Low levels of a sum of two powers in two dimensions, bounded by tangent power laws

In the continuum in two dimensions, H = −∇² + V(r) (ħ = 1, mass ½), with V(r) = √r − 1/r. A level (n,ℓ) has n radial nodes and angular momentum ℓ. Bound (0,0), (0,1), (1,0), (1,1), (0,3), (1,2), (0,4), (1,3) and (3,0), with errors relative to each level's kinetic energy.

Bounds are rounded outwards (lower ones down, upper ones up). Errors and gaps come from the printed numbers.

Here V′ = 1/r² + 0.5/√r is positive, and V″ = −2/r³ − 0.25/r^(3/2). If V is a convex function of h(r), each tangent c + a h lies below V and bounds every level from below, by min–max. Concavity gives upper bounds. Any contact radius t is valid. The tables round the best t, and give the tangent's a and c, the level in the potential a h, and the bound that results. Errors are measured from the middle of the node count's intervals, in the last table.

For h = −1/r, rV″ + 2V′ = 0.75/√r is positive, so V is convex in h. Then a = 1 + 0.5t^(3/2) and c = 1.5√t. The Coulomb levels give E ≥ c − 0.25a²/N², with N = n + ℓ + 0.5. This is best where t³V′ = t + 0.5t^(5/2) equals 2N².
level | N | t | a | c | level of a h | lower | error
(0,0) | 0.5 | 0.44 | 1.146 | 0.995 | −1.313 | −0.32 | 15%
(0,1) | 1.5 | 1.93 | 2.3406 | 2.0839 | −0.6087 | 1.475 | 22%
(1,0) | 1.5 | 1.93 | 2.3406 | 2.0839 | −0.6087 | 1.475 | 49%
(1,1) | 2.5 | 3.2 | 3.8622 | 2.6833 | −0.5967 | 2.086 | 47%
(0,3) | 3.5 | 4.4 | 5.615 | 3.1464 | −0.6434 | 2.503 | 14%
(1,2) | 3.5 | 4.4 | 5.615 | 3.1464 | −0.6434 | 2.503 | 38%
(0,4) | 4.5 | 5.5 | 7.4493 | 3.5178 | −0.6851 | 2.832 | 11%
(1,3) | 4.5 | 5.5 | 7.4493 | 3.5178 | −0.6851 | 2.832 | 32%
(3,0) | 3.5 | 4.4 | 5.615 | 3.1464 | −0.6434 | 2.503 | 71%

For h = r², rV″ − V′ = −3/r² − 0.75/√r is negative, so V is concave in h. Then a = 0.5/t³ + 0.25/t^(3/2) and c = 0.75√t − 1.5/t. The oscillator gives E ≤ c + M√a, with M = 4n + 2ℓ + 2. This is best where t³V′ = t + 0.5t^(5/2) equals 0.5M².
level | M | t | a | c | level of a h | upper | error
(0,0) | 2 | 1.2 | 0.4795 | −0.428 | 1.385 | 0.96 | 77%
(0,1) | 4 | 2.6 | 0.088080 | 0.6324 | 1.1871 | 1.820 | 32%
(1,0) | 6 | 3.8 | 0.042861 | 1.0673 | 1.2422 | 2.310 | 66%
(1,1) | 8 | 4.9 | 0.027299 | 1.3541 | 1.3218 | 2.676 | 41%
(0,3) | 8 | 4.9 | 0.027299 | 1.3541 | 1.3218 | 2.676 | 13%
(1,2) | 10 | 6 | 0.019325 | 1.5871 | 1.3901 | 2.978 | 30%
(0,4) | 10 | 6 | 0.019325 | 1.5871 | 1.3901 | 2.978 | 9.9%
(1,3) | 12 | 7 | 0.0149565 | 1.7700 | 1.4676 | 3.238 | 24%
(3,0) | 14 | 8 | 0.0120251 | 1.93382 | 1.53523 | 3.470 | 52%

For h = √r, rV″ + V′/2 = −1.5/r² is negative, so V is concave in h. Then a = 2/t^(3/2) + 1 and c = −3/t. By scaling, E ≤ c + ε a^(4/5), where ε is a node-count bound for −∇² + √r.
level | ε | t | a | c | level of a h | upper | error
(0,0) | 1.5158 | 0.91 | 3.304 | −3.297 | 3.943 | 0.65 | 55%
(0,1) | 2.0863 | 2.3 | 1.5734 | −1.3043 | 2.9981 | 1.694 | 12%
(1,0) | 2.3828 | 3.2 | 1.3494 | −0.9375 | 3.0283 | 2.091 | 36%
(1,1) | 2.7078 | 4.3 | 1.2243 | −0.6977 | 3.1837 | 2.486 | 13%
(0,3) | 2.8119 | 4.7 | 1.1963 | −0.6383 | 3.2454 | 2.608 | 2.4%
(1,2) | 2.9915 | 5.4 | 1.15938 | −0.5556 | 3.3672 | 2.812 | 6.5%
(0,4) | 3.0875 | 5.8 | 1.14318 | −0.51724 | 3.43636 | 2.9192 | 1.4%
(1,3) | 3.2421 | 6.4 | 1.12353 | −0.4688 | 3.5587 | 3.090 | 3.8%
(3,0) | 3.352 | 6.9 | 1.11035 | −0.4348 | 3.6448 | 3.210 | 19%

A validated node count gives the true levels. They are shown with the gap between the best bounds above, the uncertified kinetic energy and mean radius, and the local power 1 + rV″/V′ there:
level | E between | envelope gap | ⟨T⟩ | ⟨r⟩ | power
(0,0) | −0.111 and −0.110 | 70% | 1.39 | 0.812 | −0.60
(0,1) | 1.6167 and 1.6168 | 34% | 0.639 | 2.37 | −0.03
(1,0) | 1.8280 and 1.8281 | 85% | 0.726 | 3.07 | 0.09
(1,1) | 2.4005 and 2.4006 | 59% | 0.676 | 4.46 | 0.24
(0,3) | 2.5919 and 2.5920 | 16% | 0.656 | 4.79 | 0.26
(1,2) | 2.7671 and 2.7672 | 45% | 0.694 | 5.59 | 0.30
(0,4) | 2.90958 and 2.90959 | 13% | 0.692 | 5.86 | 0.31
(1,3) | 3.06216 and 3.06217 | 36% | 0.724 | 6.64 | 0.34
(3,0) | 3.06195 and 3.06196 | 90% | 0.789 | 7.00 | 0.35

Of the eight steps between these levels in order of energy, the envelopes prove (0,0) < (0,1), (1,1) < (0,3) and (1,2) < (0,4).